Slowest relaxation of a stirred mixture of 3 species

N particles react by
2A ⇌ 2B, k = 2 forward, 8 back
2A ⇌ 2C, k = 1 forward, 1 back
A + B ⇌ 2B, k = 2 forward, 4 back
A + B ⇌ B + C, k = 2 forward, 2 back
A + C ⇌ B + C, k = 3 forward, 6 back
2B ⇌ 2C, k = 12 forward, 3 back
at rates k·nn′/N, or k·n(n − 1)/N for like reactants. Bound the master equation's least nonzero decay rate Δ, over all compositions, as N → ∞.

All bounds are rounded outwards (lower ones down, upper ones up). The percentage width comes from the printed bounds.

Write dp/dt = −Hp/N. Detailed balance holds at A:B:C = 2:1:2, so H is similar to a sum of positive terms hᵢⱼ, one for each pair of particles. Two particles: H = [[6,0,0,−16,0,−2], [0,4,0,−8,−2,0], [0,0,3,0,−6,0], [−4,−2,0,48,0,−6], [0,−2,−3,0,8,0], [−2,0,0,−24,0,8]] on AA,AB,AC,BB,BC,CC. So a pair term has norm at most 52.742.

Upper bounds. The fractions obey a′ = −6a² − 4ab − 3ac + 20b² + 8bc + 2c², b′ = 4a² + 2ab + 3ac − 44b² − 6bc + 6c², c′ = 2a² + 2ab + 24b² − 2bc − 8c². Near an equilibrium, linear observables are eigenfunctions up to an error of order 1/√N, so each nonzero eigenvalue x of the linearized dynamics is at least Δ. Its matrix is minus the Jacobian. For example, by composition A:B:C,
2:1:2 has [[34,−48,−10], [−24,96,−24], [−10,−48,34]]/5, x(5x − 44)(x − 24) = 0, so Δ ≤ 44/5.

Lower bounds. H² sums products of pair terms that coincide (≥ 0), share one particle (T) or are disjoint (R ≥ 0). If T + tR ≥ κH for n particles and some fixed t, averaging over the n-subsets of N particles gives T + tR(n − 3)/(N − 3) ≥ κH(N − 2)/(n − 2). For large N the left side is at most H², so Δ ≥ κ/(n − 2). For n = 3, κ is the least generalized eigenvalue away from the zero mode. On the class of connected states on which H acts:
AAA,AAB,AAC,ABB,ABC,ACC,BBB,BBC,BCC,CCC: H = [[18,0,0,−16,0,−2,0,0,0,0], [0,14,0,−8,−2,0,−48,0,−2,0], [0,0,12,0,−6,0,0,−16,0,−6], [−12,−4,0,56,0,−6,−24,−4,0,0], [0,−4,−6,0,15,0,0,−20,−4,0], [−6,0,0,−24,0,14,0,0,−12,0], [0,−4,0,−4,0,0,144,0,−6,0], [0,0,−4,−4,−5,0,0,64,0,−18], [0,−2,0,0,−2,−6,−72,0,24,0], [0,0,−2,0,0,0,0,−24,0,24]], T = [[216,0,0,−320,0,−36,384,64,24,0], [0,256,0,−16,−30,12,−4800,72,152,0], [0,0,98,64,−48,0,0,−136,24,−132], [−240,−8,16,1016,18,−68,−3360,−432,176,72], [0,−60,−48,72,228,12,480,−936,−100,252], [−108,24,0,−272,12,158,1440,96,−324,0], [48,−400,0,−560,20,60,13872,8,−672,0], [48,36,−34,−432,−234,24,48,2008,12,−576], [36,152,12,352,−50,−162,−8064,24,708,0], [0,0,−44,96,84,0,0,−768,0,384]], κ = −3.645
That proves nothing.

Lower bounds on Δ as n grows. Knabe's version uses only the n-particle gap ε and the pair term's norm, and the other columns are κ/(n − 2):
n | largest matrix | gap ε of H ≥ | Knabe (ε − 52.742)/(n − 2) | t = 0 | t = 1 | t = 100 | seconds
3 | 10 | 2.966 | none | fails (≈ −3.6) | fails (≈ −3.6) | fails (≈ −3.6) | 0.02
4 | 15 | 6.492 | none | fails (≈ −2.0) | fails (≈ −0.73) | 8.781 | 0.03
5 | 21 | 11.22 | none | fails (≈ −1.1) | 0.984 | 8.7927 | 0.03
7 | 36 | 24.27 | none | 0.0316 | 3.23 | 8.7967 | 0.1
10 | 66 | 52.77 | 0.0035 | 0.846 | 5.64 | 8.7982 | 0.05
15 | 136 | 122.7 | 5.38 | 1.44 | 8.716 | 8.7989 | 0.1
25 | 351 | 210.8 | 6.87 | 1.86 | 8.755 | 8.79937 | 0.7

So 8.79937 ≤ Δ ≤ 44/5, a width of 0.0072% of the upper bound. A worst state (uncertified) at n = 25, t = 100 has mean composition 40.4:19.2:40.4%, against 40:20:40% for the best equilibrium above.